Stark shift of propargylsilane at 120 kV/cm

Treat propargylsilane (SMILES C#CC[SiH3]) as a rigid rotor with principal axes a, b and c, ignoring nuclear spin. Its calculated dipole (B3LYP/def2-SVPD) is 0.37 D along the a axis and 0.56 D along the b axis. With no angular momentum about the field, a state is a function of the field's direction n = (x, y, z) in the frame (a, b, c). In GHz, with its rounded rotational constants, a coupling of 0.5034 per D·kV/cm and L = −i n×∇ on the unit sphere,

H = 18.1 L_x² + 2.91 L_y² + 2.62 L_z² − 22.4x − 33.8y.

Bound its lowest eigenvalue E, and how well 120 kV/cm orients the dipole. All claims are about this model, not about experiment.

Bounds, including derived ones and any figure marked "at least", are rounded outwards (lower ones down, upper ones up), and the field term's minimum is rounded down. Gaps and percentages come from the printed bounds.

The field term alone gives E ≥ −40.5488. To use the kinetic energy, take Barta's bound E ≥ min Hψ/ψ with ψ = exp(k·n). The linear part of this local energy is (5.53k_x − 22.4)x + (20.72k_y − 33.8)y, when k_z = 0, and the rest is −18.1(n×k)_x² − 2.91(n×k)_y² − 2.62(n×k)_z². Cancelling the linear part, with k ≈ (4.05, 1.63, 0), proves E ≥ −96.0, worse than before. The better choice k = (1, 0.83, 0) has

Hψ/ψ ≈ −16.87x − 16.602y − 1.805x² + 4.349xy − 2.62y² − 15.379z².

Add 15.38(x² + y² + z² − 1), which is zero, and complete the squares:

13.58(x + 0.1602y − 0.6214)² + 12.41(y − 0.56)² + 0.00091z² − 24.513.

Done in exact fractions, this gives E ≥ −24.52.

From above, k = (1.5, 1.1, 0) has |⟨n⟩| = coth 2|k| − 1/(2|k|) = 0.732373, with |k| = 1.86011, and energy (0.732373/1.86011)(2.765·1.5² + 10.36·1.1² − 22.4·1.5 − 33.8·1.1). Hence E ≤ −20.48.

For a convergent ladder, keep the spherical harmonics up to J, and within the rest replace the field term by its minimum, about −40.5488. That lowers H and leaves only shell J + 1 coupled; higher shells lie above 2.62(J + 2)(J + 3) − 40.5488. At J = 0 the coupled levels solve E = −22.4²/[3(−35.02 − E)] − 33.8²/[3(−19.83 − E)], the rest of shell 1 lies at −19.54, and the bound is the least of all these.

J | lower | Ritz (upper) | gap/|E| | time
0 | −42 | 0 | 202% | 5 ms
1 | −31 | −17 | 67% | 4 ms
2 | −21.31 | −20.41 | 4.3% | 5 ms
3 | −20.779 | −20.740 | 0.19% | 7 ms
4 | −20.7607 | −20.7595 | 0.0058% | 8 ms
5 | −20.760250 | −20.760229 | 0.00010% | 9 ms
6 | −20.760245 | −20.760244 | 4.8×10⁻⁶% | 10 ms

So the exponentials miss E by 18% from below and 1.3% from above, and the ladder passes them at J = 2 and J = 3. Second-order perturbation theory, −(22.4²/5.53 + 33.8²/20.72)/3 = −48.6, is too low by at least 27. Harmonic libration about the field, with quanta 14.58 and 33.04, gives half their sum less 40.5488, or −16.74, too high by at least 4.0. Taken alone, the dipole along a gives [−12.708, −12.707] and the dipole along b gives [−13.363, −13.362]; their sum is too low by at least 5.3.

E is concave in the field, and its slope against the relative field is −√(22.4² + 33.8²)⟨cos⟩, for the angle between dipole and field. At 118.8 and 121.2 kV/cm it is at least −20.47788 and −21.04324, against at most −20.76024 midway. So (−20.47788 + 20.76024)/0.01 ≤ √(22.4² + 33.8²)⟨cos⟩ ≤ (−20.76024 + 21.04324)/0.01, and for propargylsilane ⟨cos⟩ lies in [0.6963, 0.6980]. The last Ritz state has ⟨n⟩ = (0.569, 0.459, 0), uncertified, for a dipole along (0.552, 0.834, 0). The next eigenvalue of this H, 5.53 above E without a field, lies in [−5.924878, −5.924869] by the last row's matrices, which is 14.8353 to 14.8354 above it.

Gaps and ratios use the printed bounds unless stated. Intermediate decimals and uncertified values are each rounded from full precision. The comparisons with E use the table's best bounds, which are tighter than the worked exponentials'.